Pairing of 54 active electrons in shells on a sphere's surface: quasi-spin bounds

Above three frozen levels, the model keeps five levels (l=3, l=4, l=5, l=6, l=7) at ε = 0, 4, 9, 15, 22 (in model units), with room for 7, 9, 11, 13, 15 time-reversed pairs. Of the 54 electrons, one in l=4 and one in l=5 stay unpaired (seniority 2), and their fixed energy 13 is left out. With p_j pairs in level j, and S₊ = Σ S_j₊ creating a pair in any state,
H = 8 p₂ + 18 p₃ + 30 p₄ + 44 p₅ − G S₊S₋, G = 1.
Bound the lowest energy E in this sector.

Bounds are rounded outwards (lower ones down, upper ones up), and the terms that go into them to the safe side. Gaps come from the printed numbers, unless stated otherwise.

Blocking leaves Ω = 7, 8, 10, 13, 15 places for 26 pairs. The levels are quasi-spins 7/2, 4, 5, 13/2, 15/2, with S_j₊S_j₋ = p_j(Ω_j − p_j + 1). The Fermi sea p = (7, 8, 10, 1, 0) gives E ≤ 274 − 1·(7·1 + 8·1 + 10·1 + 1·13) = 236. The total quasi-spin is ≤ 53/2, so its Casimir gives S₊S₋ ≤ 26·28 = 728 and E ≥ 274 − 1·728 = −454. The state φ that attains 728 fills each level to 26/53, and has energy (26/53)·1294 − 728 ≤ −93.2.

Schur complement. The state φ draws 26 of 53 places without replacement, so its energy variance is (26·27/52)·[44492/53 − (1294/53)²] ≤ 3285.57. Orthogonal to φ the quasi-spin is ≤ 51/2, so S₊S₋ ≤ 25·27 and H ≥ 274 − 1·675 = −401. With φ's energy rounded down, the lower root of (−93.21 − E)(−401 − E) = 3285.57 gives E ≥ −411.4.

Pair vibrations (RPA). Close the lowest three levels, with 25 pairs and energy 244. Let b = S_j₋/√Ω_j above and S_j₊/√Ω_j below. Then b†b is at most the number of excitations and [b, b†] ≤ 1, so Bogoliubov's sum of squares for true bosons, if stable, still bounds H from below. Give the bosons the coupling 0.18, and bound the other 0.82 of G by the Casimir. The modes solve
7/z + 8/(z − 8) + 10/(z − 18) + 13/(30 − z) + 15/(44 − z) = 1/0.18.
At z = 24.95 the left side is at most 0.281 + 0.472 + 1.439 + 2.575 + 0.788 < 1/0.18, so this chemical potential is stable, and the roots below that are ≤ 1.08, 9.62 and 22.37. Their shifts from the closed levels give the zero-point energy, and the extra pair counts at the chemical potential, so E ≥ 244 + 24.95 − (1.08 − 0) − (9.62 − 8) − (22.37 − 18) − 0.82·728 ≥ −335.1.

Barta. No off-diagonal element of H is positive, so E is at least the least local energy Hψ/ψ of any ψ > 0. With the amplitude Π x_j^p_j on each placement of the 26 pairs, Hψ/ψ = Σ 2ε_j p_j − G[26 + (Σ p_j/x_j)(Σ (Ω_j − p_j) x_j)]. For x = 1, 0.957, 0.796, 0.608, 0.496, the five lowest of the 8,793 fillings p and the highest are
(7, 6, 0, 13, 0): 438 − 1·(26 + 34.652·17.314) ≥ −188.0
(0, 0, 0, 11, 15): 990 − 1·(26 + 48.3341·23.832) ≥ −187.9
(7, 8, 0, 11, 0): 394 − 1·(26 + 33.452·16.616) ≥ −187.9
(7, 8, 10, 1, 0): 274 − 1·(26 + 29.56701·14.736) ≥ −187.7
(7, 7, 0, 12, 0): 416 − 1·(26 + 34.052·16.965) ≥ −187.7
(0, 8, 8, 0, 10): 648 − 1·(26 + 38.571·18.976) ≥ −110.0
So E ≥ −188.0.

Two-level pieces. Write H as a sum of four pieces, each with one step of the spectrum and a share of G, so that E is at least the sum of their minima. With q pairs above level k, a piece is tridiagonal in q, for two quasi-spins that Perron–Frobenius makes maximal.
k | piece | quasi-spins | q | lowest ≥
1 | 8 q − 0.11 S₊S₋ | 7/2, 23 | 19 to 26 | 86.63
2 | 10 q − 0.24 S₊S₋ | 15/2, 19 | 11 to 26 | −9.28
3 | 12 q − 0.32 S₊S₋ | 25/2, 14 | 1 to 26 | −96.73
4 | 14 q − 0.33 S₊S₋ | 19, 15/2 | 0 to 15 | −166.66
Piece 1 has diagonal (92.71, 99.28, 106.29, 113.74, 121.63, 129.96, 138.73, 147.94) and off-diagonal −0.11·(√3780, √6552, √8250, √8832, √8280, √6600, √3822). Shifted by −86.63, its pivots are 6.08, 5.13, 4.20, 3.33, 2.91, 8.86, 43.1, 60 > 0.
Summing all four, E ≥ −186.1.

The projected BCS state (S₁₊ + 0.86 S₂₊ + 0.71 S₃₊ + 0.56 S₄₊ + 0.43 S₅₊)²⁶|blocked⟩/26! has a squared norm of about 275712, the t²⁶ coefficient of (1 + t)⁷ (1 + 0.7396 t)⁸ (1 + 0.5041 t)¹⁰ (1 + 0.3136 t)¹³ (1 + 0.1849 t)¹⁵. It has ⟨p⟩ ≈ 5.00, 5.18, 5.54, 5.64, 4.63 and, from unrounded values, Σ 2ε_j⟨p_j⟩ ≤ 514.3479 and ⟨S₊S₋⟩ ≥ 668.601, so E ≤ 514.3479 − 1·668.601 ≤ −154.253. Barta's least and greatest local energies Hψ/ψ for a converged ψ > 0 (8,793 components, 0.2 s) give −154.278 ≤ E ≤ −154.277, with ⟨p⟩ ≈ 4.99, 5.19, 5.54, 5.65, 4.63. That upper bound is a gain of 390.277 on the sea, of which this projected state misses 0.0061%.

The column G = 1 gives the gap from each lower bound above to −154.277, as a share of that gain. The other two use their own gains, and retuned, unrounded bounds.
method | G = 0.25 | G = 1 | G = 4 | time
Casimir | 1410% | 77% | 14% | <1 ms
Schur | 1374% | 66% | 6.3% | <1 ms
bosons | 348% | 46% | 9.3% | 80 ms
Barta | 263% | 8.6% | 0.44% | 50 ms
two-level pieces | 277% | 8.2% | 0.36% | 40 ms